H₅⁴⁺ as an irregular planar cluster: a two-sided bound from Temple's inequality, with the next level bounded by Sturmians

An electron moves around these fixed nuclei, with positions (x, y, z) in bohr:
  1: charge 1 at (−0.2, −0.2, 0)
  2: charge 1 at (1, −0.8, 0)
  3: charge 1 at (−0.7, 1.1, 0)
  4: charge 1 at (−1.3, −0.6, 0)
  5: charge 1 at (1.2, 0.6, 0)
E is the ground-state energy. In atomic units, without the constant repulsion between the nuclei, H = −∇²/2 + V, where V is the sum over the nuclei of −(charge)/(distance from the nucleus). Write Δ for ∇².
A variational calculation with many Gaussians gives E ≈ −3.3079 (computed). It guides the search, but the proof does not rely on it. The task is to bound E from both sides, without a basis set. Proved bounds are rounded outwards at each step, and the window comes from the printed bounds.

Let E₁ be the next level among states that are even in z, as the lowest one is. On these states (H − E)(H − E₁) ≥ 0, as no level lies between. For a trial state with mean ⟨H⟩ < E₁ and variance σ² = ⟨H²⟩ − ⟨H⟩², that gives
  ⟨H⟩ − σ²/(E₁ − ⟨H⟩) ≤ E ≤ ⟨H⟩ (Temple's inequality).
E₁ may be replaced by a proved lower bound that is still above ⟨H⟩, but not by a variational estimate, which is too high. So first bound E₁ from below.

Let T = (k² − ∇²)/2. By the Birman–Schwinger principle, H has as many levels below −k²/2 as −kT⁻¹V has eigenvalues above k. For one nucleus of charge Z, that operator's eigenvalues are Z/n, and its eigenfunctions are the Sturmians of shell n, which are hydrogen-like orbitals that all have the exponent k. Keep the shells n ≤ N on each nucleus, and raise its other eigenvalues to Z/(N + 1). In the inner product ⟨f|T|g⟩, that gives
  −kT⁻¹V ≤ C + F,
where the number C is the sum of Z/(N + 1) over the nuclei, and F is the sum of Z(1/n − 1/(N + 1)) times the projection on each shell that is kept. F has finite rank, so its eigenvalues are those of a small matrix of the Sturmians' overlaps. These are polynomials times exponentials, such as (1 + kR) exp(−kR) for two 1s Sturmians a distance R apart. If C plus F's second largest eigenvalue on these states is at most k, then E₁ ≥ −k²/2. Here are the smallest such k, rounded up, as shells are added:
  N | size of the matrix | C | k | F's two largest eigenvalues | −k²/2, rounded down
  1 | 5 | 2.500 | 3.03 | 0.604, 0.523 | −4.60
  2 | 20 | 1.667 | 2.47 | 1.078, 0.793 | −3.06
  3 | 50 | 1.250 | 2.3 | 1.505, 1.039 | −2.65
At k = 2.3, the condition was verified in interval arithmetic, which proves E₁ ≥ −2.65.

Terms that are alike share a coefficient, and are written as sums:
  Σ is over all the nuclei
  Σ_B is over nucleus 2
  Σ_C is over nucleus 3
  Σ_D is over nucleus 4
  Σ_F is over nucleus 5
  Σ_K is over the pair (1, 4), 1.2 apart
  Σ_L is over the pair (1, 2), 1.3 apart
  Σ_M is over the pair (1, 3), 1.4 apart
  Σ_N is over the pair (2, 5), 1.4 apart
  Σ_O is over the pair (1, 5), 1.6 apart
  Σ_P is over the pair (3, 4), 1.8 apart
  Σ_T is over the triple (1, 2, 5)
  Σ_U is over the triple (1, 3, 4)
Inside a sum, a, b and d are the electron's distances from the first, second and third nucleus. So |∇a| = 1 and Δa = 2/a, and c = ∇a·∇b is the cosine of the angle between the directions to the two nuclei. Also r² = x² + y² + z².

Now take ψ = P, with P a combination of Slater-like functions, so that Hψ = VP − ΔP/2. The variance is the mean square of Hψ/ψ − ⟨H⟩, the deviation of the local energy. The tables of regions show where that is large, but do not steer the search. Each round scans a fixed list of functions, with exponents and constants sized from the variational calculation, skipping any that are nearly combinations of those in use. Of the candidates that do not raise ⟨H⟩ too far, it keeps the one that gives the least σ². The others shown are sampled afterwards, favouring a low σ² or ⟨H⟩ but leaving out near-ties with the one kept. These rounds are only computed, and the last state is then treated rigorously.

Using the computed E, draw an exponent at random near 0.9√(−2E), and round it. Start with equal orbitals on all the nuclei, P = Σ(exp(−2.5a)).
Then ⟨H⟩ ≈ −2.771 and σ² ≈ 8.3. Temple's correction is about 8.3/0.12 ≈ 69.

Round 1. The variance comes from these regions:
  region | probability | share of σ² | mean deviation there
  within 0.5 of nucleus 1 | 10% | 14% | 0.6
  within 0.5 of nucleus 2 | 7% | 18% | 2.0
  within 0.5 of nucleus 3 | 7% | 19% | 2.4
  within 0.5 of nucleus 4 | 7% | 18% | 2.1
  within 0.5 of nucleus 5 | 7% | 19% | 2.3
  elsewhere | 62% | 12% | −1.1
Some of the candidates have these Laplacians:
  f = Σ_N(exp(−2.5b)/(1 + a)), Δf = Σ_N((−5/(b(1 + a)) + 6.25/(1 + a) − 2/(a(1 + a)²) + 5c/(1 + a)² + 2/(1 + a)³) exp(−2.5b)).
  f = exp(−2.5√(3 + r²)), Δf = (6.25r²/(3 + r²) + 2.5r²/((3 + r²)√(3 + r²)) − 7.5/√(3 + r²)) exp(−2.5√(3 + r²)).
  f = Σ_C(a exp(−2.5a)), Δf = Σ_C((2/a − 10 + 6.25a) exp(−2.5a)).
  f = Σ_M((a + b) exp(−1.25a − 1.25b)), Δf = Σ_M((2/a − 2.5(a + b)/a + 2/b − 2.5(a + b)/b − 5(1 + c) + 3.125(1 + c)(a + b)) exp(−1.25a − 1.25b)).
With the coefficients that minimize σ² for each of the 90 candidates, the results include:
  function | its coefficient | ⟨H⟩ | σ²
  Σ_N(exp(−2.5b)/(1 + a)) | no gain (meaning under about 1%)
  exp(−2.5√(3 + r²)) | 170 | −3.278 | 0.208
  Σ_C(a exp(−2.5a)) | 3.6 | −2.883 | 3.19
  Σ_U((a + b + d) exp(−0.84a − 0.84b − 0.84d)) | 13 | −3.137 | 0.230
  Σ_M((a + b) exp(−1.25a − 1.25b)) | 15 | −3.135 | 0.233
Keep exp(−2.5√(3 + r²)). Rounded, P = Σ(exp(−2.5a)) + 170 exp(−2.5√(3 + r²)).
Then ⟨H⟩ ≈ −3.28 and σ² ≈ 0.21. Temple's correction is about 0.21/0.63 ≈ 0.33.

Round 2. The variance comes from these regions:
  region | probability | share of σ² | mean deviation there
  within 0.5 of nucleus 1 | 10% | 35% | −0.5
  within 0.5 of nucleus 2 | 3% | 7% | −0.2
  within 0.5 of nucleus 3 | 3% | 7% | −0.1
  within 0.5 of nucleus 4 | 2% | 11% | −0.1
  within 0.5 of nucleus 5 | 2% | 8% | −0.1
  in between | 79% | 32% | 0.08
  over 2 from every nucleus | 1% | under 0.5% | 0.18
Some of the candidates have these Laplacians:
  f = Σ_K(exp(−2.5a)/(1 + b)), Δf = Σ_K((−5/(a(1 + b)) + 6.25/(1 + b) − 2/(b(1 + b)²) + 5c/(1 + b)² + 2/(1 + b)³) exp(−2.5a)).
  f = Σ_F(a exp(−2.5a)), Δf = Σ_F((2/a − 10 + 6.25a) exp(−2.5a)).
  f = Σ_K(exp(−2a − 0.5b)), Δf = Σ_K((−4/a − 1/b + 4.25 + 2c) exp(−2a − 0.5b)).
  f = z² exp(−2.5√(3 + r²))/(3 + r²), Δf = (2/(3 + r²) − 17.5z²/((3 + r²)√(3 + r²)) − 14z²/(3 + r²)² + 6.25r²z²/(3 + r²)² + 12.5r²z²/((3 + r²)²√(3 + r²)) + 8r²z²/(3 + r²)³) exp(−2.5√(3 + r²)).
  f = y² exp(−4√(1 + r²)), Δf = (2 + 16r²y²/(1 + r²) + 4r²y²/((1 + r²)√(1 + r²)) − 28y²/√(1 + r²)) exp(−4√(1 + r²)).
  f = Σ_N(ab exp(−1.25a − 1.25b)), Δf = Σ_N((2a/b + 2b/a − 2.5a(2 + c) − 2.5b(2 + c) + 2c + 3.125ab(1 + c)) exp(−1.25a − 1.25b)).
With the coefficients that minimize σ² for each of the 89 candidates, the results include:
  function | its coefficient | ⟨H⟩ | σ²
  Σ_K(exp(−2.5a)/(1 + b)) | 3.1 | −3.283 | 0.102
  Σ_F(a exp(−2.5a)) | 0.88 | −3.278 | 0.185
  Σ_K(exp(−2a − 0.5b)) | 3.3 | −3.285 | 0.0897
  z² exp(−2.5√(3 + r²))/(3 + r²) | −140 | −3.292 | 0.167
  y² exp(−4√(1 + r²)) | no gain
  Σ_N(ab exp(−1.25a − 1.25b)) | 1.6 | −3.275 | 0.190
Keep Σ_K(exp(−2a − 0.5b)). Rounded, P = Σ(exp(−2.5a)) + 200 exp(−2.5√(3 + r²)) + 3 Σ_K(exp(−2a − 0.5b)).
Then ⟨H⟩ ≈ −3.29 and σ² ≈ 0.091. Temple's correction is about 0.091/0.64 ≈ 0.14.

Round 3. The variance comes from these regions:
  region | probability | share of σ² | mean deviation there
  within 0.5 of nucleus 1 | 13% | 7% | −0.03
  within 0.5 of nucleus 2 | 2% | 11% | −0.5
  within 0.5 of nucleus 3 | 2% | 9% | −0.4
  within 0.5 of nucleus 4 | 2% | 9% | −0.3
  within 0.5 of nucleus 5 | 2% | 9% | −0.3
  in between | 78% | 55% | 0.05
  over 2 from every nucleus | 1% | under 0.5% | 0.16
Some of the candidates have these Laplacians:
  f = Σ_B(a² exp(−4a)), Δf = Σ_B((6 − 24a + 16a²) exp(−4a)).
  f = Σ_L((a − b) exp(−2.5a)), Δf = Σ_L((2/a − 2/b − 10 + 5b/a + 6.25a − 6.25b + 5c) exp(−2.5a)).
With the coefficients that minimize σ² for each of the 88 candidates, the results include:
  function | its coefficient | ⟨H⟩ | σ²
  z² exp(−2.5√(3 + r²))/(3 + r²) | −170 | −3.295 | 0.0589
  Σ_B(a² exp(−4a)) | 1.8 | −3.288 | 0.0870
  Σ_U((a + b + d) exp(−0.84a − 0.84b − 0.84d)) | 3.4 | −3.282 | 0.0671
  Σ_L((a − b) exp(−2.5a)) | 0.56 | −3.286 | 0.0833
Keep z² exp(−2.5√(3 + r²))/(3 + r²). Rounded, P = Σ(exp(−2.5a)) + 220 exp(−2.5√(3 + r²)) + 3 Σ_K(exp(−2a − 0.5b)) − 170z² exp(−2.5√(3 + r²))/(3 + r²).
Then ⟨H⟩ ≈ −3.296 and σ² ≈ 0.059. Temple's correction is about 0.059/0.65 ≈ 0.091.

Round 4. The variance comes from these regions:
  region | probability | share of σ² | mean deviation there
  within 0.5 of nucleus 1 | 14% | 6% | 0.05
  within 0.5 of nucleus 2 | 3% | 14% | −0.5
  within 0.5 of nucleus 3 | 2% | 10% | −0.4
  within 0.5 of nucleus 4 | 2% | 11% | −0.3
  within 0.5 of nucleus 5 | 2% | 10% | −0.3
  elsewhere | 77% | 49% | 0.03
Some of the candidates have these Laplacians:
  f = r² exp(−2.5√(1 + r²)), Δf = (6 + 6.25r⁴/(1 + r²) + 2.5r⁴/((1 + r²)√(1 + r²)) − 17.5r²/√(1 + r²)) exp(−2.5√(1 + r²)).
  f = Σ_L(exp(−1.25a − 1.25b)), Δf = Σ_L((−2.5/a − 2.5/b + 3.125(1 + c)) exp(−1.25a − 1.25b)).
  f = Σ_O(ab exp(−2a − 2b)), Δf = Σ_O((2a/b + 2b/a − 8a − 8b + 2c + 8ab − 4ac − 4bc + 8abc) exp(−2a − 2b)).
With the coefficients that minimize σ² for each of the 87 candidates, the results include:
  function | its coefficient | ⟨H⟩ | σ²
  Σ_U((a + b + d) exp(−0.84a − 0.84b − 0.84d)) | 2.8 | −3.293 | 0.0430
  Σ_T(exp(−0.84a − 0.84b − 0.84d)) | 6.0 | −3.296 | 0.0459
  r² exp(−2.5√(1 + r²)) | 5.2 | −3.300 | 0.0466
  Σ_L(exp(−1.25a − 1.25b)) | 2.1 | −3.295 | 0.0534
  Σ_O(ab exp(−2a − 2b)) | no gain
Keep Σ_U((a + b + d) exp(−0.84a − 0.84b − 0.84d)). Rounded, P = Σ(exp(−2.5a)) + 190 exp(−2.5√(3 + r²)) + 3 Σ_K(exp(−2a − 0.5b)) − 160z² exp(−2.5√(3 + r²))/(3 + r²) + 3 Σ_U((a + b + d) exp(−0.84a − 0.84b − 0.84d)).
Then ⟨H⟩ ≈ −3.292 and σ² ≈ 0.043. Temple's correction is about 0.043/0.64 ≈ 0.067.

Round 5. The variance comes from these regions:
  region | probability | share of σ² | mean deviation there
  within 0.5 of nucleus 1 | 13% | 7% | −0.02
  within 0.5 of nucleus 2 | 2% | 18% | −0.5
  within 0.5 of nucleus 3 | 3% | 6% | −0.23
  within 0.5 of nucleus 4 | 3% | 6% | −0.21
  within 0.5 of nucleus 5 | 2% | 14% | −0.4
  elsewhere | 77% | 49% | 0.04
Some of the candidates have these Laplacians:
  f = Σ_D(exp(−6a)), Δf = Σ_D((36 − 12/a) exp(−6a)).
  f = Σ_F(a exp(−4a)), Δf = Σ_F((2/a − 16 + 16a) exp(−4a)).
  f = Σ_O(exp(−2a − 0.5b)), Δf = Σ_O((−4/a − 1/b + 4.25 + 2c) exp(−2a − 0.5b)).
  f = Σ_M(exp(−3a − 3b)), Δf = Σ_M((−6/a − 6/b + 18 + 18c) exp(−3a − 3b)).
With the coefficients that minimize σ² for each of the 86 candidates, the results include:
  function | its coefficient | ⟨H⟩ | σ²
  Σ_T(exp(−0.84a − 0.84b − 0.84d)) | 8.4 | −3.3028 | 0.0239
  Σ_M((a + b) exp(−1.25a − 1.25b)) | no gain
  Σ_D(exp(−6a)) | no gain
  Σ_F(a exp(−4a)) | 0.74 | −3.2948 | 0.0383
  Σ_O(exp(−2a − 0.5b)) | 0.64 | −3.2930 | 0.0425
  Σ_M(exp(−3a − 3b)) | 4.3 | −3.2928 | 0.0420
Keep Σ_T(exp(−0.84a − 0.84b − 0.84d)). Rounded, P = Σ(exp(−2.5a)) + 160 exp(−2.5√(3 + r²)) + 3 Σ_K(exp(−2a − 0.5b)) − 100z² exp(−2.5√(3 + r²))/(3 + r²) + 3.8 Σ_U((a + b + d) exp(−0.84a − 0.84b − 0.84d)) + 8 Σ_T(exp(−0.84a − 0.84b − 0.84d)).
Then ⟨H⟩ ≈ −3.302 and σ² ≈ 0.025. Temple's correction is about 0.025/0.65 ≈ 0.038.

Round 6. The variance comes from these regions:
  region | probability | share of σ² | mean deviation there
  within 0.5 of nucleus 1 | 13% | 7% | −0.05
  within 0.5 of nucleus 2 | 3% | 10% | −0.21
  within 0.5 of nucleus 3 | 2% | 11% | −0.25
  within 0.5 of nucleus 4 | 3% | 9% | −0.21
  within 0.5 of nucleus 5 | 2% | 13% | −0.13
  elsewhere | 77% | 50% | 0.03
Some of the candidates have these Laplacians:
  f = y² exp(−2.5√(3 + r²))/(3 + r²), Δf = (2/(3 + r²) − 17.5y²/((3 + r²)√(3 + r²)) − 14y²/(3 + r²)² + 6.25r²y²/(3 + r²)² + 12.5r²y²/((3 + r²)²√(3 + r²)) + 8r²y²/(3 + r²)³) exp(−2.5√(3 + r²)).
  f = Σ_L(exp(−0.5a − 2b)), Δf = Σ_L((−1/a − 4/b + 4.25 + 2c) exp(−0.5a − 2b)).
  f = Σ_P(a exp(−2.5b)), Δf = Σ_P((2/a − 5a/b + 6.25a − 5c) exp(−2.5b)).
With the coefficients that minimize σ² for each of the 85 candidates, the results include:
  function | its coefficient | ⟨H⟩ | σ²
  y² exp(−2.5√(3 + r²))/(3 + r²) | 57 | −3.3037 | 0.0221
  Σ_F(a exp(−2.5a)) | 0.59 | −3.3038 | 0.0201
  Σ_L(exp(−0.5a − 2b)) | no gain
  Σ_P(a exp(−2.5b)) | no gain
  Σ_F(a exp(−4a)) | 0.68 | −3.3033 | 0.0209
  r² exp(−2.5√(1 + r²)) | 3.0 | −3.3045 | 0.0217
Keep Σ_F(a exp(−2.5a)). Rounded, P = Σ(exp(−2.5a)) + 150 exp(−2.5√(3 + r²)) + 3 Σ_K(exp(−2a − 0.5b)) − 100z² exp(−2.5√(3 + r²))/(3 + r²) + 4 Σ_U((a + b + d) exp(−0.84a − 0.84b − 0.84d)) + 8 Σ_T(exp(−0.84a − 0.84b − 0.84d)) + 0.6 Σ_F(a exp(−2.5a)).
Then ⟨H⟩ ≈ −3.303 and σ² ≈ 0.021. Temple's correction is about 0.021/0.65 ≈ 0.032.
In one more round, the best candidate cuts σ² by less than 13%, so stop here.

For the last state kept, integration with interval arithmetic on boxes, with separate bounds at the nuclei and far away, gives −3.3043 ≤ ⟨H⟩ ≤ −3.3017 and σ² ≤ 0.0209. Temple's correction is at most 0.0209/0.651 ≤ 0.0322, which proves −3.3365 ≤ E ≤ −3.3017, a window of 0.035.